Ising model on the body-centred tetragonal lattice, with J₁, J₂ and J₅

The infinite body-centred tetragonal lattice consists of the integer points (x, y, z) with all three coordinates even or all odd, with metric R² = x² + y² + 3z². Each site has a spin σ = ±1, and H = Σ J σᵢσⱼ, counting each pair once, with couplings labelled by symmetry class.

class | R² | example | pairs per site
1 | 4 | (0,0,0) to (2,0,0) | 2
2 | 5 | (0,0,0) to (1,1,1) | 4
5 | 13 | (0,0,0) to (3,1,1) | 8

Bound the ground-state energy per site, E₀, for (J₁, J₂, J₅) = (4, −3, 1), (2, 1, −1), (5, 2, 1) and (3, 2, 1).

With spatial averages C = ⟨σᵢσⱼ⟩, the energy per site is E = 2J₁C₁ + 4J₂C₂ + 8J₅C₅. An inequality that holds in every state of a small cluster can be averaged over all the cluster's symmetry images. That makes it a linear constraint on these moments in any configuration, periodic or not. Below, a, b, c, … are the values on a cluster's sites, in order, and brackets give the classes of their pairs. Each step adds a constraint that the last optimum violates, and minimizes E again. The steps were picked from a wider search, with the final certificate known.

For (4, −3, 1), E = 8C₁ − 12C₂ + 8C₅. Term by term, E ≥ −28 at the moments (C₁, C₂, C₅) = (−1, 1, −1).
On the triangle a (0,0,0), b (2,0,0), c (1,1,1) [ab in class 1; ac, bc in 2], ⟨(a+b−c)²⟩ = 3 + 2C₁ − 4C₂ ≥ 1, as the sum is odd, so L₁ = 1 + C₁ − 2C₂ ≥ 0. It was −2 at the last optimum; now linear programming gives E ≥ −16 at (−1, 0, −1).
On the triangle a (0,0,0), b (0,2,0), c (3,1,1) [ab in 1; ac, bc in 5], (a+b+c)² ≥ 1 gives L₂ = 1 + C₁ + 2C₅ ≥ 0. It was −2; now E ≥ −12 at (1, 1, −1).
On (−2,0,0), (0,0,0), (1,1,1) [ab in 1; bc in 2; ac in 5], (a−b+c)² ≥ 1 gives L₃ = 1 − C₁ − C₂ + C₅ ≥ 0. It was −2; now E ≥ −10 at (0, 1/2, −1/2).
The certificate is E + 10 = (11/2)L₁ + (7/2)L₂ + L₃, in which no term is negative. From above, a search of periodic cells suggests σ = −1 only where x − y ≡ 0, 2 mod 8 (4-site cell). Per cell 4 of 8, 4 of 16 and 24 of 32 pairs are antiparallel, which matches the optimum, so E₀ = −10.
Relative to the ordering energy (a uniformly random configuration’s energy minus this one’s), 10, the gap went 180%, 60%, 20%, 0, and dropping one constraint reopens it to 100% (L₁), 60% (L₂) or 20% (L₃). For general couplings the multipliers are (J₁ − 3J₂ − 2J₅)/2 on L₁, (J₁ + J₂ + 6J₅)/2 on L₂ and 2J₅ − J₁ − J₂ on L₃. Varying J₅ alone, the proof holds for 1/2 ≤ J₅ ≤ 13/2. Below 1/2 the structure is beaten by σ = −1 only where x − y ≡ 0 mod 4 (2-site cell), with moments (−1, 0, 0). Above 13/2 it is beaten by σ = −1 only where x ≡ 0 mod 2 (2-site cell), with moments (1, −1, −1).

For (2, 1, −1), E = 4C₁ + 4C₂ − 8C₅. With L₁ to L₃, E ≥ −16 at (−1, −1, 1).
On the sites of L₂, (a+b−c)² ≥ 1 gives L₄ = 1 + C₁ − 2C₅ ≥ 0. It was −2; now E ≥ −8 at (−1, −1, 0).
On the sites of L₁, (a+b+c)² ≥ 1 gives L₅ = 1 + C₁ + 2C₂ ≥ 0. It was −2, but (1, −1, 1) still reaches −8.
On the sites of L₃, (b+c−a)² ≥ 1 gives L₆ = 1 − C₁ + C₂ − C₅ ≥ 0. It was −2; now E ≥ −6 at (0, −1/2, 1/2).
The certificate is E + 6 = (7/2)L₄ + (3/2)L₅ + L₆. Take σ = −1 only where 3x − y ≡ 0, 2 mod 8 (4-site cell). Per cell 4 of 8, 12 of 16 and 8 of 32 pairs are antiparallel, which matches the optimum, so E₀ = −6.
Relative to the ordering energy, 6, the gap went 167%, 33%, 33%, 0, and dropping one constraint reopens it to 100% (L₄), 33% (L₅) or 33% (L₆). As C₁ = (1/4)L₄ + (1/4)L₅ − (1/2)L₆, any configuration within ε of E₀ has −(1/2)ε ≤ C₁ ≤ (1/6)ε.

For (5, 2, 1), E = 10C₁ + 8C₂ + 8C₅. With L₁ to L₆, E ≥ −10 at (−1, 0, 0).
The certificate is E + 10 = 4L₂ + 4L₅ + 2(1 + C₁). Take σ = −1 only where x − y ≡ 0 mod 4 (2-site cell). Per cell 4 of 4, 4 of 8 and 8 of 16 pairs are antiparallel, which matches the optimum, so E₀ = −10.
Relative to the ordering energy, 10, dropping one constraint reopens the gap to 80% (L₂) or 80% (L₅). The simpler choice of σ = +1 everywhere has moments (1, 1, 1), so the certificate's nonzero terms are L₂ = 4, L₅ = 4 and 1 + C₁ = 2, and it lies 4·4 + 4·4 + 2·2 = 36 above the lower bound.

For (3, 2, 1), E = 6C₁ + 8C₂ + 8C₅. With L₁ to L₆, E ≥ −10 at (1, −1, −1).
The certificate is E + 10 = 4L₂ + 2L₅ + 4(1 + C₂). Take σ = −1 only where x ≡ 0 mod 2 (2-site cell). Per cell 0 of 4, 8 of 8 and 16 of 16 pairs are antiparallel, which matches the optimum, so E₀ = −10.
Relative to the ordering energy, 10, dropping one constraint reopens the gap to 40% (L₂) or 40% (L₅). For general couplings the multipliers are 4J₅ on L₂, 2J₁ − 4J₅ on L₅ and 4J₂ + 8J₅ − 4J₁ on (1 + C₂). Varying J₂ alone, the proof holds for J₂ ≥ 1. Below 1 the structure is beaten by σ = −1 only where x − y ≡ 0 mod 4 (2-site cell), with moments (−1, 0, 0).

The searches whose results were kept took 1 s.